Sharing the kinetic energy among the terms of the potential −2/r^(3/2) + r

In the continuum in three dimensions, H = −∇² + V(r) (ħ = 1, mass ½), with V(r) = −2/r^(3/2) + r. Bound the lowest level E for ℓ = 0, ℓ = 1 and ℓ = 3 by splitting H into two one-term problems. Errors, in brackets, are relative to the kinetic energy.

Bounds are rounded outwards (lower ones down, upper ones up), and the scaled levels ε are rounded down. Errors come from the printed numbers.

Give each term a share x of T = −∇². The lowest level of a sum is at least the sum of the lowest levels, which by scaling are 16ε/x³ for −2/r^(3/2) and x^(1/3) ε for r. Each ε is the level for coefficients of unit size. It depends on λ, where the centrifugal term is (λ² − ¼)/r². Validated node counts bound ε from below. The best shares make ⟨T⟩ equal in the pieces' own ground states. Next, λ²/r² can have its own shares y, so that a piece's kinetic part is proportional to x(−d²/dr² − 1/(4r²)) + yλ²/r², and its own λ is λ√(y/x). The best y make the pieces agree on ⟨1/r²⟩ too. Moments are uncertified, as is a piece's slack, which is its energy in the true state minus its lowest level. Errors are measured from the middle of the true level's interval.

For ℓ = 0, λ = 0.5, and the true level has −4.3276 < E < −4.3275, ⟨T⟩ ≈ 15.2 and ⟨1/r²⟩ ≈ 36.3. With ε = −0.29863 and 2.3381, equal shares give −38.22 + 1.86, or E ≥ −36.4 (211%), and ⟨T⟩ ≈ 229 and 1.24. Shares 0.9882 and 0.0118 give −4.9513 + 0.5323, or E ≥ −4.419 (0.60%), with ⟨T⟩ ≈ 15.0 and 15.0, and ⟨1/r²⟩ ≈ 36.2 and 21.7. With both kinds of share:
term | x | y | own λ | ε | level | ⟨1/r²⟩ | share of slack
−2/r^(3/2) | 0.973 | 0.99623 | 0.50593 | −0.286128 | −4.9698 | 36.2 | 6%
r | 0.027 | 0.00377 | 0.18684 | 1.97176 | 0.5915 | 36.3 | 94%
This sums to E ≥ −4.379 (0.34%), so y removes 44% of the error. The radial function exp(−½r/b) has ⟨H⟩ ≈ 0.25/b² − 0.886227/b^(3/2) + 3b. At b = 0.137 that is 13.320 − 17.477 + 0.411, so E ≤ −3.74 (3.9%). The radial function exp(−½(r/b)^0.71) has ⟨H⟩ ≈ 0.0472746/b² − 0.262606/b^(3/2) + 8.11135b. At b = 0.0559 that is 15.1288 − 19.8695 + 0.4534, so E ≤ −4.287 (0.27%).

For ℓ = 1, λ = 1.5, and the true level has 2.41036 < E < 2.41037, ⟨T⟩ ≈ 1.78 and ⟨1/r²⟩ ≈ 0.561. With ε = −0.00265371 and 3.36125, equal shares give −0.3397 + 2.6678, or E ≥ 2.328 (4.6%), and ⟨T⟩ ≈ 2.04 and 1.78. Shares 0.515 and 0.485 give −0.3109 + 2.6409, or E ≥ 2.330 (4.5%), with ⟨T⟩ ≈ 1.81 and 1.82, and ⟨1/r²⟩ ≈ 0.656 and 0.509. With both kinds of share:
term | x | y | own λ | ε | level | ⟨1/r²⟩
−2/r^(3/2) | 0.2 | 0.618 | 2.6368 | −0.00014868 | −0.29736 | 0.567
r | 0.8 | 0.382 | 1.0365 | 2.90916 | 2.70062 | 0.566
This sums to E ≥ 2.4032 (0.40%), so y removes 91% of the error. The radial function r exp(−½(r/b)^1.3) has ⟨H⟩ ≈ 0.761729/b² − 0.618742/b^(3/2) + 2.75581b. At b = 0.654 that is 1.78092 − 1.16988 + 1.80230, so E ≤ 2.4134 (0.17%).

For ℓ = 3, λ = 3.5, and the true level has 4.6620225 < E < 4.6620226, ⟨T⟩ ≈ 1.89 and ⟨1/r²⟩ ≈ 0.126. With ε = −0.000032362 and 5.05092, equal shares give −0.004 + 4.009, or E ≥ 4.00 (35%), and ⟨T⟩ ≈ 0.0249 and 2.67. Shares 0.169 and 0.831 give −0.1073 + 4.7487, or E ≥ 4.641 (1.1%), with ⟨T⟩ ≈ 1.90 and 1.90, and ⟨1/r²⟩ ≈ 0.141 and 0.124. With both kinds of share:
term | x | y | own λ | ε | level | ⟨1/r²⟩
−2/r^(3/2) | 0.037 | 0.191 | 7.9521 | −0.000000321606 | −0.101587 | 0.125
r | 0.963 | 0.809 | 3.2080 | 4.82345 | 4.763212 | 0.126
This sums to E ≥ 4.66162 (0.021%), so y removes 98% of the error. The radial function r³ exp(−½(r/b)^1.6) has ⟨H⟩ ≈ 2.2995742/b² − 0.4727719/b^(3/2) + 2.8830788b. At b = 1.1 that is 1.9004745 − 0.4097912 + 3.1713867, so E ≤ 4.662070 (0.0025%).